The transverse-field Ising model on an elongated pentagonal pyramid, at Γ = 2

With Pauli matrices on 11 sites, H = C − Γ Σ Xᵢ and C = Σ J ZᵢZⱼ over 20 bonds:
J = −1 on the path 1–2–…–5, the path 6–7–…–10, 1–5, 1–6, 1–11, 2–7, 2–11, 3–8, 3–11, 4–9, 4–11, 5–10, 5–11, 6–10
Bound the lowest energy E₀.

Bounds are rounded outwards (lower ones down, upper ones up), and the values g(b) are rounded down before they are summed. Errors come from the printed bounds.

C is least, −20, in 2 configurations, such as all up. So −20 − 11×2 = −42 ≤ E₀ ≤ −22, the energy with every X = 1. Give each site half of its bonds' energy, of size at most ½Σ|J|. Xᵢ anticommutes with that, so E₀ ≥ −5×√(2² + 1.5²) − 5×√(2² + 2²) − √(2² + 2.5²) ≥ −29.844.

No off-diagonal element is positive, so E₀ ≥ min Hψ/ψ over configurations, for any ψ > 0 (Barta). Take ψ = r^(C/2) with r = 0.771. If flipping site i raises C by 2bᵢ, then Hψ/ψ = Σ g(bᵢ) with g(b) = −b/2 − 2×0.771ᵇ, which is at least −3.045 at b = 5, −2.707 at 4, −2.417 at 3, −2.189 at 2, −2.042 at 1, −2 at 0, −2.095 at −1, −2.365 at −2, −2.864 at −3, −3.66 at −4, −4.842 at −5. The worst configuration at each value of C:
C | configurations | down spins of the worst | Hψ/ψ
−20 | 2 | {} | g(5) + 5g(4) + 5g(3) ≥ −28.665
−14 | 10 | {6} | g(5) + 4g(4) + 2g(3) + g(2) + 2g(1) + g(−3) ≥ −27.844
−12 | 20 | {1} | 2g(4) + 5g(3) + 2g(2) + g(1) + g(−4) ≥ −27.579
−10 | 24 | {1…10} | 5g(3) + 5g(2) + g(−5) ≥ −27.872
−8 | 60 | {6,8} | g(5) + 3g(4) + 2g(2) + 2g(1) + g(−1) + 2g(−3) ≥ −27.451
−6 | 170 | {2,6} | 2g(4) + 3g(3) + g(2) + g(1) + g(0) + g(−1) + g(−3) + g(−4) ≥ −27.515
−4 | 220 | {1…9} | 2g(3) + 4g(2) + 2g(1) + g(0) + g(−3) + g(−5) ≥ −27.38
−2 | 240 | {1…8} | g(3) + 3g(2) + 2g(1) + 2g(0) + 2g(−1) + g(−5) ≥ −26.1
0 | 392 | {2,6,8} | 2g(4) + g(3) + 2g(1) + 2g(0) + 3g(−3) + g(−4) ≥ −28.167
2 | 430 | {2,5,6} | 2g(3) + 2g(2) + g(1) + 2g(−1) + g(−2) + g(−3) + 2g(−4) ≥ −27.993
4 | 260 | {1…6,8} | 2g(2) + 3g(0) + 4g(−1) + g(−3) + g(−5) ≥ −26.464
6 | 120 | {1,2,3,5,6,7,9} | 2g(2) + 2g(1) + 3g(−2) + 4g(−3) ≥ −27.013
8 | 60 | {2,4,6,8} | g(2) + 2g(1) + g(0) + g(−1) + g(−2) + 3g(−3) + 2g(−4) ≥ −28.645
10 | 30 | {3,5,6,7,9} | g(1) + 2g(0) + 2g(−1) + g(−2) + 3g(−3) + 2g(−4) ≥ −28.509
12 | 10 | {2,4,5,6,8} | 3g(−1) + 4g(−2) + 3g(−3) + g(−4) ≥ −27.997
So Barta's bound is E₀ ≥ −28.665.

The eigenvector certifies −26.50713 ≤ E₀ ≤ −26.50712. It has mean X ≈ 0.63, and weight ≈ 0.32 on the 2 minima of C. Optimized Barta and Rayleigh bounds, with sizes counted after symmetry, and errors from that upper end relative to the 4.50712 that it gains below −22:
  log ψ ∝ C (1 parameter): −28.657 (48%) and −26.000 (11%)
  a weight per bond (4 parameters): −28.542 (45%) and −26.005 (11%)
  + ZᵢZⱼ at distance 2 (8 parameters): −27.389 (20%) and −26.395 (2.5%)
  + all ZᵢZⱼ (9 parameters): −27.219 (16%) and −26.424 (1.8%)
  + any function of each bᵢ (15 parameters): −26.777 (6.0%) and −26.482 (0.56%)
Minimizing ⟨H⟩ subject only to ⟨O†O⟩ ≥ 0 needs no enumeration. It gives −27.064 (12%; 30 moments) with O spanned by 1 and single Paulis, −27.064 (12%; 69 moments) with bond ZZ too and −26.595 (1.9%; 441 moments, 0.4 s) with all bond strings.

The two simple lower bounds at other fields, each retuned:
Γ | anticommutation ≥ | r | Barta ≥ | E₀ ≤
0.25 | −20.20 | 0.481 | −20.22 | −20.09
1 | −22.89 | 0.646 | −22.34 | −21.57
3 | −38.71 | 0.838 | −37.47 | −35.20
10 | −111.86 | 0.9497 | −111.26 | −110.52